H₂⁺ at a bond length of 10 in a spheroidal cavity, lowest πu state: a moment bootstrap for the energy, and which identities to add

An electron moves around two fixed nuclei on the z axis: A, of charge 1, at z = −5, and B, of charge 1, at z = 5. Its distances are a from A and b from B. A hard wall confines it to a + b ≤ 15. E is the lowest level with angular momentum 1 about the z axis. In atomic units, without the constant Coulomb energy between A and B,
  H = −∇²/2 + V, with V = −1/a − 1/b.
A large variational calculation gives E ≈ −0.094713 (computed). The task is to prove a lower bound without a basis set.

The configurations are |a − b| ≤ 10 ≤ a + b ≤ 15. Let c = (a² + b² − 100)/(2ab), the cosine of the angle between the directions to A and B. The lowest state is unique and has no nodes beyond those that its symmetry forces, so it is χ times a function of a and b that is symmetric in a and b, where χ = x + iy. As ∇²χ = 0, ∇²(χf) = χΔf, where Δf = ∇²f + 2∇χ·∇f/χ. Then
  |∇a|² = 1, |∇b|² = 1, ∇a·∇b = c, Δa = 4/a, Δb = 4/b.

Let ψ be the lowest state, ⟨X⟩ the mean of X with weight |ψ|², and g = ∇ ln(ψ/χ). For any function f, ⟨f(H − E)⟩ = 0, which after integrating by parts reads
  ⟨f|g|²/2 + f(V − E) − Δf/4⟩ = 0.
For any vector field Y, integrating by parts gives
  ⟨Y·g + div Y/2⟩ = 0,
where div includes the weight |χ|², so that div(h∇v) = ∇h·∇v + hΔv. Here Y and ∇f must stay bounded near the charges, have no jumps, and grow at most like a power, so that no boundary term is left. The bootstrap keeps a few of these identities, forgets that they come from a wave function, and allows any probability distribution of the configuration and of g that satisfies them. The bound is the lowest energy of any allowed distribution. An identity that this distribution already satisfies can't improve it alone. One that it violates may not either, if other distributions tie with it. To prove a bound, add the identities with multipliers, so that f and Y become sums. Completing the square in g gives
  ⟨f(V − E) − Δf/4 + div Y/2 − |Y|²/(2f)⟩ ≤ 0, provided that f ≥ 0.
So if the function in these brackets is nowhere negative with E₀ in place of E, then (E − E₀)⟨f⟩ ≥ 0, and E ≥ E₀. “Proved” means that this was verified rigorously for all configurations by Bernstein subdivision. Proved bounds are rounded down, and the gaps and their percentages come from the bounds and E as printed. Limits are for ε → 0⁺, and a vanishing probability can still add to a mean that is large there. The distributions are rounded, so they meet even the kept identities only to within about 3% of their terms.

Each round scans a list of 16 simple identities for single additions, taking each f with its matching Y. It also looks for groups, by adding all the identities up to some degree and, if they gain, dropping the least useful in turn. It sets aside additions that gain too little, are numerically doubtful, or would bring more than 6 new identities or 17 in all. Of the rest it keeps the one with the largest estimate of ln(old gap/new gap)/(n + 1), even if another has a better bound. Here n is the number of identities added, and the gap is to the computed E. Any other additions shown are picked afterwards, and only if their bounds are worse and don't nearly tie. The tests on the distributions also come afterwards, and play no part in the choice.

Start with (1) and (2):
  (1) f = 1: ⟨|g|²⟩/2 − ⟨1/a⟩ − ⟨1/b⟩ − E = 0.
  (2) Y = ∇a + ∇b: ⟨∇a·g⟩ + ⟨∇b·g⟩ + 2⟨1/a⟩ + 2⟨1/b⟩ = 0.
With f = 1 and Y = 0.5∇a + 0.5∇b, E ≥ −0.5 is proved, which leaves a gap of 0.41 to the computed E.
The allowed distribution with the lowest energy is about this one (computed), which no wave function has:
  probability 1 at a = 12.5, b = 2.5 (at the wall, on the axis, on the side of B), with g = −0.5∇a − 0.5∇b
  probability 0.52ε at a = 10 + ε, b = ε (at B), with g = −0.5∇a − 0.5∇b

Round 1. Some of the candidate identities, tested on this distribution with E = −0.5:
  (3) Y = a²∇b + b²∇a: ⟨b²∇a·g⟩ + ⟨a²∇b·g⟩ + 2⟨a²/b⟩ + 2⟨b²/a⟩ + ⟨ac⟩ + ⟨bc⟩ = 0.
    Here the left side is −6 − 156 + 229 + 1 + 13 + 3 ≈ 84.
  (4) f = ab: ⟨ab|g|²⟩/2 − ⟨a/b⟩ − ⟨b/a⟩ − ⟨a⟩ − ⟨b⟩ − ⟨c⟩/2 − E⟨ab⟩ = 0.
    Here the left side is 15.6 − 10.2 − 0.2 − 12.5 − 2.5 − 0.5 + 15.6 ≈ 5.3.
  (5) Y = ab∇a + ab∇b: ⟨ab∇a·g⟩ + ⟨ab∇b·g⟩ + ⟨a(5 + c)⟩/2 + ⟨b(5 + c)⟩/2 = 0.
    Here the left side is −31.3 − 31.3 + 37.5 + 7.5 ≈ −17.6.
  (6) Y = a∇a + b∇b: ⟨a∇a·g⟩ + ⟨b∇b·g⟩ + 5 = 0.
    Here the left side is −12.5 − 2.5 + 5.0 ≈ −10.0.
Adding identities to those kept so far would give (computed):
  (3): E ≥ −0.24
  (4) and (5): E ≥ −0.44
  (6): E ≥ −0.28
Keep (3). With f = 1 and Y = (0.153 + 0.004b²)∇a + (0.153 + 0.004a²)∇b, E ≥ −0.244 is proved, which leaves a gap of 0.15.
The allowed distribution with the lowest energy is about this one (computed), which no wave function has:
  probability 0.69 at a = 11.6, b = 3.4 (at the wall, on the side of B), with g = −0.2∇a − 0.691∇b
  probability 0.31 at a = 8.15, b = 1.85 (between A and B, on the side of B), with g = −0.167∇a − 0.419∇b

Round 2. Some of the candidate identities, tested on this distribution with E = −0.244:
  (7) f = a + b: ⟨(a + b)|g|²⟩/2 − ⟨1/a⟩ − ⟨1/b⟩ − 2 − ⟨a/b⟩ − ⟨b/a⟩ − E⟨a + b⟩ = 0.
    Here the left side is 3.61 − 0.10 − 0.37 − 2.00 − 3.72 − 0.27 + 3.28 ≈ 0.43.
  (8) f = a² + b²: ⟨(a² + b²)|g|²⟩/2 − 5 − ⟨a²/b⟩ − ⟨a⟩ − ⟨b²/a⟩ − ⟨b⟩ − E⟨a² + b²⟩ = 0.
    Here the left side is 34.9 − 5.0 − 38.4 − 10.5 − 0.8 − 2.9 + 29.9 ≈ 7.2.
  (4) as above.
    Here the left side is 9.4 − 3.7 − 0.3 − 10.5 − 2.9 − 0.05 + 7.8 ≈ −0.3.
  (9) f = a³ + b³: ⟨(a³ + b³)|g|²⟩/2 − 9⟨a⟩/2 − 9⟨b⟩/2 − ⟨a³/b⟩ − ⟨a²⟩ − ⟨b³/a⟩ − ⟨b²⟩ − E⟨a³ + b³⟩ = 0.
    Here the left side is 380 − 47 − 13 − 407 − 113 − 3 − 9 + 311 ≈ 99.
  (10) f = a²b + ab²: ⟨(a²b + ab²)|g|²⟩/2 − ⟨a²/b⟩ − 5⟨a⟩/2 − ⟨b²/a⟩ − 5⟨b⟩/2 − ⟨a²⟩ − 2⟨ab⟩ − ⟨ac⟩ − ⟨b²⟩ − ⟨bc⟩ − E⟨a²b + ab²⟩ = 0.
    Here the left side is 140 − 38 − 26 − 0.8 − 7 − 113 − 64 − 2 − 9 − 0.8 + 111 ≈ −10.
  (11) Y = a∇b + b∇a: ⟨b∇a·g⟩ + ⟨a∇b·g⟩ + 2⟨a/b⟩ + 2⟨b/a⟩ + ⟨c⟩ = 0.
    Here the left side is −1.27 − 7.10 + 7.44 + 0.55 + 0.09 ≈ −0.29.
  (6) as above.
    Here the left side is −4.20 − 2.04 + 5.00 ≈ −1.24.
  (12) Y = a²∇a + b²∇b: ⟨a²∇a·g⟩ + ⟨b²∇b·g⟩ + 3⟨a⟩ + 3⟨b⟩ = 0.
    Here the left side is −50.9 − 6.7 + 31.6 + 8.8 ≈ −17.2.
Adding identities to those kept so far would give (computed):
  (4), (7), (8), (9) and (10): E ≥ −0.172
  (11): no gain (meaning under about 1% of what is left to gain)
  (6): E ≥ −0.235
  (8) and (12): E ≥ −0.236
Keep (4), (7), (8), (9) and (10). With f = 1 − 0.2296a − 0.2296b + 0.0185a² + 0.0368ab + 0.0185b² − 0.0005a³ − 0.0015a²b − 0.0015ab² − 0.0005b³ and Y = (0.0102 + 0.00011b²)∇a + (0.0102 + 0.00011a²)∇b, E ≥ −0.175 is proved, which leaves a gap of 0.080.
One more round was tried, but did not end in a better proved bound.

With 8 identities, the gap is 20% of the first one.